A local energy with a node for a quartic single well

(a) A particle on the line has H = −d²/dx² + V with V = x⁴ + x²/4 + 9x (ħ²/2m = 1). E₀ < E₁ < … are its levels. Bound the excited level E₁.
(b) As in (a), with V = 2x⁴ + x²/4 + 9x.
(c) As in (a), with V = 9x⁴ + x²/4 + 9x.

Bounds are rounded outwards (lower ones down, upper ones up). Gaps and percentages come from the rounded numbers as printed.

(a) Let ξ = P exp(−∫W dx) have one node. States that vanish at ξ's node form a subspace of codimension one, on which Barta's argument works on each side, so E₁ ≥ inf U with U = Hξ/ξ = V + W′ − W² + (2WP′ − P″)/P. W is chosen to cancel the pole, and primes mean d/dx.

Take P = x + 1 and W = 1 − x². Then
  2WP′ − P″ = 2 − 2x² = (2 − 2x)(x + 1)
  V + W′ − W² = 9x²/4 + 7x − 1
  U = 9x²/4 + 5x + 1
  U + 16/9 = 9x²/4 + 5x + 25/9 = (9/4)(x + 10/9)² ≥ 0
so E₁ ≥ −16/9 > −1.78.

Upper bound. The eigenvalues of H on any two-dimensional subspace, its Ritz values, lie above E₀ and E₁ in turn. Take φ = e^(−3(x + 1)²/2) and the orthogonal χ = (x + 1)φ. Matrix elements are taken as (g, Hh) = ∫(g′h′ + Vgh). Averaging over the normalized φ², x is Gaussian with mean −1 and variance 1/6, so ⟨x⟩ = −1, ⟨x²⟩ = 7/6, ⟨x³⟩ = −3/2, ⟨x⁴⟩ = 25/12, ⟨x⁵⟩ = −37/12 and ⟨x⁶⟩ = 347/72. Then
  (φ, Hφ) = ⟨x⁴ + 37x²/4 + 27x + 9⟩ = 25/12 + 259/24 − 27 + 9 = −41/8
  (φ, Hχ) = ⟨x⁵ + x⁴ + 37x³/4 + 145x²/4 + 33x + 6⟩ = −37/12 + 25/12 − 111/8 + 1015/24 − 33 + 6 = 5/12
  (χ, Hχ) = ⟨x⁶ + 2x⁵ + 41x⁴/4 + 91x³/2 + 265x²/4 + 33x + 4⟩ = 347/72 − 37/6 + 1025/48 − 273/4 + 1855/24 − 33 + 4 = 7/144
  ‖χ‖² = ⟨x² + 2x + 1⟩ = 7/6 − 2 + 1 = 1/6
The Ritz values solve (E + 41/8)(E − 7/24) = 25/24, so E₀ ≤ −29/12 − √((65/24)² + 25/24) < −5.31 and E₁ ≤ −29/12 + √((65/24)² + 25/24) = 5√193/24 − 29/12 < 0.48.

So −1.78 ≤ E₁ ≤ 0.48, a gap of 40% of the spacing E₁ − E₀ (5.68). Numerically (uncertified) E₁ ≈ 0.330. On the same scale the lower bound misses it by 37%, and the upper by 2.6%.

(b) Take P = x + 1 and W = 4/3 − 4x²/3. Then
  2WP′ − P″ = 8/3 − 8x²/3 = (8/3 − 8x/3)(x + 1)
  V + W′ − W² = 2x⁴/9 + 137x²/36 + 19x/3 − 16/9
  U = 2x⁴/9 + 137x²/36 + 11x/3 + 8/9
  U = (121/32)(x + 16/33)² + 2x⁴/9 + 7x²/288 ≥ 0
so E₁ ≥ 0.

Upper bound. Take φ = e^(−3(x + 2/3)²/2) and the orthogonal χ = (x + 2/3)φ. Averaging over the normalized φ², x is Gaussian with mean −2/3 and variance 1/6, so ⟨x⟩ = −2/3, ⟨x²⟩ = 11/18, ⟨x³⟩ = −17/27, ⟨x⁴⟩ = 235/324, ⟨x⁵⟩ = −439/486 and ⟨x⁶⟩ = 7037/5832. Then
  (φ, Hφ) = ⟨2x⁴ + 37x²/4 + 21x + 4⟩ = 235/162 + 407/72 − 14 + 4 = −1877/648
  (φ, Hχ) = ⟨2x⁵ + 4x⁴/3 + 37x³/4 + 163x²/6 + 15x + 2/3⟩ = −439/243 + 235/243 − 629/108 + 1793/108 − 10 + 2/3 = 49/81
  (χ, Hχ) = ⟨2x⁶ + 8x⁵/3 + 365x⁴/36 + 100x³/3 + 271x²/9 + 20x/3 + 1/9⟩ = 7037/2916 − 1756/729 + 85775/11664 − 1700/81 + 2981/162 − 40/9 + 1/9 = 1705/3888
  ‖χ‖² = ⟨x² + 4x/3 + 4/9⟩ = 11/18 − 8/9 + 4/9 = 1/6
The Ritz values solve (E + 1877/648)(E − 1705/648) = 4802/2187, so E₀ ≤ −43/324 − √((199/72)² + 4802/2187) < −3.26 and E₁ ≤ −43/324 + √((199/72)² + 4802/2187) < 3.01.

So 0.00 ≤ E₁ ≤ 3.01, a gap of 49% of the spacing E₁ − E₀ (6.14). Numerically (uncertified) E₁ ≈ 2.799. On the same scale the lower bound misses it by 46%, and the upper by 3.4%.

(c) Take P = x + 1/2 and W = 3x + 3/2. Then
  2WP′ − P″ = 6x + 3 = 6(x + 1/2)
  V + W′ − W² = 9x⁴ − 35x²/4 + 3/4
  U = 9x⁴ − 35x²/4 + 27/4
  U − 9/2 = 9x⁴ − 35x²/4 + 9/4 = 9(x² − 1/2)² + x²/4 ≥ 0
so E₁ ≥ 9/2 = 4.5.

Take P = x + 3/8 and W = −4x²/3 + 17x/6 + 5/4. Then
  2WP′ − P″ = −8x²/3 + 17x/3 + 5/2 = (20/3 − 8x/3)(x + 3/8)
  V + W′ − W² = 65x⁴/9 + 68x³/9 − 40x²/9 − 3x/4 + 61/48
  U = 65x⁴/9 + 68x³/9 − 40x²/9 − 41x/12 + 127/16
  U − 97/15 = (65/9)(x² + 34x/65 − 9/20)² + (1/120)(x − 1)² + 37x²/520 ≥ 0
so E₁ ≥ 97/15 > 6.46.

Upper bound. Take φ = e^(−2(x + 1/4)²) and the orthogonal χ = (x + 1/4)φ. Averaging over the normalized φ², x is Gaussian with mean −1/4 and variance 1/8, so ⟨x⟩ = −1/4, ⟨x²⟩ = 3/16, ⟨x³⟩ = −7/64, ⟨x⁴⟩ = 25/256, ⟨x⁵⟩ = −81/1024 and ⟨x⁶⟩ = 331/4096. Then
  (φ, Hφ) = ⟨9x⁴ + 65x²/4 + 17x + 1⟩ = 225/256 + 195/64 − 17/4 + 1 = 173/256
  (φ, Hχ) = ⟨9x⁵ + 9x⁴/4 + 65x³/4 + 337x²/16 + 5x/4 − 3/4⟩ = −729/1024 + 225/1024 − 455/256 + 1011/256 − 5/16 − 3/4 = 79/128
  (χ, Hχ) = ⟨9x⁶ + 9x⁵/2 + 269x⁴/16 + 201x³/8 + 161x²/64 − 39x/16 + 9/16⟩ = 2979/4096 − 729/2048 + 6725/4096 − 1407/512 + 483/1024 + 39/64 + 9/16 = 1861/2048
  ‖χ‖² = ⟨x² + x/2 + 1/16⟩ = 3/16 − 1/8 + 1/16 = 1/8
The Ritz values solve (E − 173/256)(E − 1861/256) = 6241/2048, so E₀ ≤ 1017/256 − √((211/64)² + 6241/2048) < 0.25 and E₁ ≤ 1017/256 + √((211/64)² + 6241/2048) < 7.71.

So 6.46 ≤ E₁ ≤ 7.71, a gap of 17% of the spacing E₁ − E₀ (7.39). Numerically (uncertified) E₁ ≈ 7.468. On the same scale the lower bounds 4.50 and 6.46 miss it by 40% and 14%, and the upper by 3.3%.